Zero-point energy of ¹²C³¹P⁻ from local energies

The ¹Σ⁺ state of ¹²C³¹P⁻, not rotating, is modelled in cm⁻¹ on the whole line by

H = −7.036 d²/dx² + V, V = 48770y² + 3300y³ + 2100y⁴, y = 1 − e⁻ˣ < 1.

Here x = 1.9(r − 1.609) for a bond length r in Å, and the reduced mass 8.6491 u gives the kinetic coefficient K = 7.036. V was fitted to CCSD(T)/def2-TZVPPD energies from 1.39 to 1.91 Å (rms error 3 cm⁻¹ about its unrounded minimum) and made to keep a single well outside that range; the rounded numbers define H.

Enclose the lowest eigenvalue E₀, and test the spectroscopic formulas for ¹²C³¹P⁻ against it. All claims are about this model, not about experiment.

Bounds, including any figure marked "at least", are rounded outwards (lower ones down, upper ones up). Slacks and percentages come from the printed numbers.

Expanding, V = 48770(x² − 0.9323x³ + 0.5249x⁴ + …). Perturbation theory then gives levels Y₀₀ + ωₑ(v + ½) − ωₑxₑ(v + ½)², with ωₑ = 2√(7.036·48770) = 1171.572823, ωₑxₑ = 5.927823 and Dunham's constant Y₀₀ = 0.047054.

A Morse curve D(y − η)² has levels (2v + 1)√(KD)(1 − η) − K(v + ½)². With D = 47517 and η = −0.00036, V minus that curve is about −0.006158 − 34.21y + 1253y² + 3300y³ + 2100y⁴, which is at least −0.24 (lowest at y = 0.013). So

E₀ ≥ √(7.036·47517)·1.00036 − 7.036/4 − 0.24 ≥ 576.4.

For A = d/dx + W(y), H = K A†A + U with U = V − KW² + K(1 − y)dW/dy, so E₀ ≥ min U. A linear W repeats the Morse comparison. A term wy² in W would cancel the 3300y³ at w ≈ 2.82, and keeps U bounded below for |w| < √(2100/7.036) = 17.3. Take

W = −0.4662 + 83.26y + 2.81y²,
U ≈ 584.288 − 0.05893y − 26.26y² + 7.706y³ + 2044y⁴.

U has minima 584.205 at y = −0.081 and 584.203 at y = 0.079, so E₀ ≥ 584.20. That removes 98% of the Morse bound's slack. It is still 0.15 under the best upper bound below, 584.350880. In an uncertified grid solution the discarded K⟨A†A⟩ accounts for 0.00010 cm⁻¹, and the rest is the mean of U above the bound.

From above, take φ = exp(−82.85x − 83.3e⁻ˣ). Integrating by parts, 166.6⟨yⁿ⁺¹⟩ = (0.9 − n)⟨yⁿ⟩ + n⟨yⁿ⁻¹⟩, so ⟨y⟩ = 0.005402, ⟨y²⟩ = 0.0059991584, ⟨y³⟩ = 2.524×10⁻⁵ and ⟨y⁴⟩ = 0.00010771. The kinetic energy is 7.036·82.85/2, and

E₀ ≤ ⟨H⟩ ≈ 291.46630 + 292.57895 + 0.08330 + 0.22619, at most 584.3548.

The local energy Hφ/φ ≈ 584.67 − 58.61y − 52.03y² + 3300y³ + 2100y⁴ has variance σ² = 13.520. Also V ≥ 47600(y + 0.0011)² − 3, which puts E₁ above 1719. Temple's inequality, E₀ ≥ ⟨H⟩ − σ²/(E₁ − ⟨H⟩), then lowers ⟨H⟩ by 13.520/(1719 − 584.3548) ≈ 0.01192, to E₀ ≥ 584.3428.

Now multiply φ by a polynomial F(y). Any positive ψ gives Barta's bound E₀ ≥ min Hψ/ψ, which is the factorization with W = −ψ′/ψ; a linear program chooses F for it. Temple's bound uses the F of lowest energy (Ritz's). Each slack is the distance below 584.350880, relative to the anharmonic shift |E₀ − ωₑ/2| = 1.44.

degree ≤ | Barta | slack | Temple | slack | Ritz (upper) | time
0 | −769.3 | 94000% | 584.3428 | 0.56% | 584.3548 | 300 ms
2 | 579.0 | 372% | 584.3431 | 0.54% | 584.3547 | 400 ms
4 | 583.96 | 27% | 584.350862 | 0.0013% | 584.350884 | 400 ms
6 | 584.331 | 1.4% | 584.350879 | 6.9×10⁻⁵% | 584.350880 | 600 ms
8 | 584.35046 | 0.029% | 584.350879 | 6.9×10⁻⁵% | 584.350880 | 1.5 s

Barta's certificate for degree ≤ 6 is F = 1 + 0.016473y + 0.0251y² − 0.917y³ − 1.147y⁴ − 0.699y⁵ + 1.722y⁶. Its local energy dips to 584.3311 at y = −0.157, 584.3311 at y = −0.016 and 584.3311 at y = 0.113, while φ has an rms width of 0.077 in y. Sturm's theorem shows that neither F nor (H − 584.331)(Fφ)/φ has a root with y ≤ 1.

Barta's bound passes Temple's for φ alone at degree 8. For ¹²C³¹P⁻ the best enclosure is 584.350879 ≤ E₀ ≤ 584.350880 cm⁻¹. Hence ωₑ/2 = 585.79 is too high by at least 1.4, ωₑ/2 − ωₑxₑ/4 = 584.3045 is too low by at least 0.046 and ωₑ/2 − ωₑxₑ/4 + Y₀₀ = 584.351510 is too high by at least 0.00062.

Gaps and ratios use the printed bounds unless stated. Intermediate decimals and uncertified values are each rounded from full precision. The final lower bound is the table's at degree 6, and the worked certificates are lower rungs.